Hydrogen in a spherical cavity with a Robin wall: local-energy bounds

In atomic units, H = −½∇² − 1/r acts in the 3D continuum region r < 1, with ∂ψ/∂r = −2ψ at r = 1. Bound E, the second level with ℓ = 0, from both sides. Levels are counted within that sector.

Bounds are rounded outwards (lower ones down, upper ones up). Gaps come from the printed numbers.

Put r = x and write the radial function as f(x). On 0 < x < 1,
  Hf = [−x f″ − 2f′ − 2f]/(2x).
The boundary condition is f′(1) = −2f(1). Any such f with one simple node and a bounded local energy e = Hf/f is the second eigenfunction of H − e, with eigenvalue 0, so E lies between the extremes of e. The node is put at x = 17/28. For e to stay finite, f needs f′(0) = −f(0) (the cusp) and f″(17/28) = −(56/17)f′(17/28).

The simplest choice is f = 2549847 − 2549847x − 9072611x² + 13231519x³ − 4552884x⁴ = (17 − 28x)(149991 + 97053x − 373831x² + 162603x³). Then e = (1751040 − 1252199x − 162603x²)/(149991 + 97053x − 373831x² + 162603x³), which is least near x = 0.55 and greatest at x = 0, so 8.63 ≤ E ≤ 11.68.

Degree 5 allows:
  f = (17 − 28x)(2023 + 1309x − 4587x² + 1291x³ + 448x⁴) = 34391 − 34391x − 114631x² + 150383x³ − 28532x⁴ − 12544x⁵,
  f′ = −34391 − 229262x + 451149x² − 114128x³ − 62720x⁴,
  f″ = −229262 + 902298x − 342384x² − 250880x³,
  2x·Hf = 756568x − 1575334x² + 269874x³ + 433384x⁴ + 25088x⁵,
  e = (22252 − 9683x − 8011x² − 448x³)/(2023 + 1309x − 4587x² + 1291x³ + 448x⁴).
Expand both polynomials in x^j(1 − x)^(4 − j):
j | numerator | denominator | ratio
0 | 22252 | 2023 | 11.00
1 | 79325 | 9401 | 8.44
2 | 96452 | 11478 | 8.40
3 | 43489 | 4136 | 10.51
4 | 4110 | 484 | 8.49
The denominators are positive, so f has no other zero and e is a weighted mean of the ratios. Rows 2 and 0 prove 8.40 ≤ E ≤ 11.00.

Degree 8 does better:
  f = (17 − 28x)(7803 + 5049x − 13144x² − 6179x³ + 8235x⁴ + 4221x⁵ − 5274x⁶ + 1225x⁷) = 132651 − 132651x − 364820x² + 262989x³ + 313007x⁴ − 158823x⁵ − 207846x⁶ + 168497x⁷ − 34300x⁸,
  f′ = −132651 − 729640x + 788967x² + 1252028x³ − 794115x⁴ − 1247076x⁵ + 1179479x⁶ − 274400x⁷,
  f″ = −729640 + 1577934x + 3756084x² − 3176460x³ − 6235380x⁴ + 7076874x⁵ − 1920800x⁶,
  2x·Hf = 2454222x − 2426228x² − 6786118x³ + 4138676x⁴ + 9047178x⁵ − 9020140x⁶ + 2132606x⁷ + 68600x⁸,
  e = (72183 + 47530x − 121307x² − 78074x³ + 137501x⁴ − 38826x⁵ − 1225x⁶)/(7803 + 5049x − 13144x² − 6179x³ + 8235x⁴ + 4221x⁵ − 5274x⁶ + 1225x⁷).
Expand both polynomials in x^j(1 − x)^(7 − j):
j | numerator | denominator | ratio
0 | 72183 | 7803 | 9.2507
1 | 552811 | 59670 | 9.2645
2 | 1679716 | 181013 | 9.2795
3 | 2554746 | 276941 | 9.2249
4 | 2089140 | 226164 | 9.2373
5 | 920956 | 100010 | 9.2086
6 | 205256 | 22352 | 9.1829
7 | 17782 | 1936 | 9.1849
Rows 6 and 2, rounded outwards, prove 9.1828 ≤ E ≤ 9.2796. Subdivision sharpens that to 9.1848 ≤ E ≤ 9.2612, with e least near x = 0.992.

The next level in the sector is Δ ≈ 19.3 higher. Polynomials that share a numerical solution's node, near x = 0.6078, are fitted to flatten e about its energy. Checked exactly, they give:
degree | lower | upper | gap/Δ | seconds
6 | 9.178 | 9.272 | 0.0049 | 0.01
8 | 9.2280 | 9.2299 | 9.8e-5 | 0.02
10 | 9.228937 | 9.228957 | 1.0e-6 | 0.02

At E ≈ 9.229 the eigenfunction's series begins 1 − x − 2.74x² + 2.00x³ + 2.33x⁴ − 1.38x⁵, and f/132651 begins 1 − x − 2.75x² + 1.98x³ + 2.36x⁴ − 1.20x⁵. The printed f of degree 8 has ⟨r⟩ ≈ 0.5493, against 0.5486 for the eigenfunction (both uncertified). Its bounds are 0.0040 Δ apart, while its mean energy is only 1.9e-6 Δ below E (from unrounded values). With the node held at 17/28, the fit of degree 10 gives only 9.185 ≤ E ≤ 9.263, a gap of 0.0040 Δ.

Local-energy bounds on the lowest level at four values of ℓ:
ℓ | lower | upper
0 | 0.176 | 0.177
1 | 3.481 | 3.482
2 | 7.636 | 7.637
3 | 12.849 | 12.850
So E lies above the lowest levels of ℓ = 0, 1 and 2, and below every level of ℓ = 3.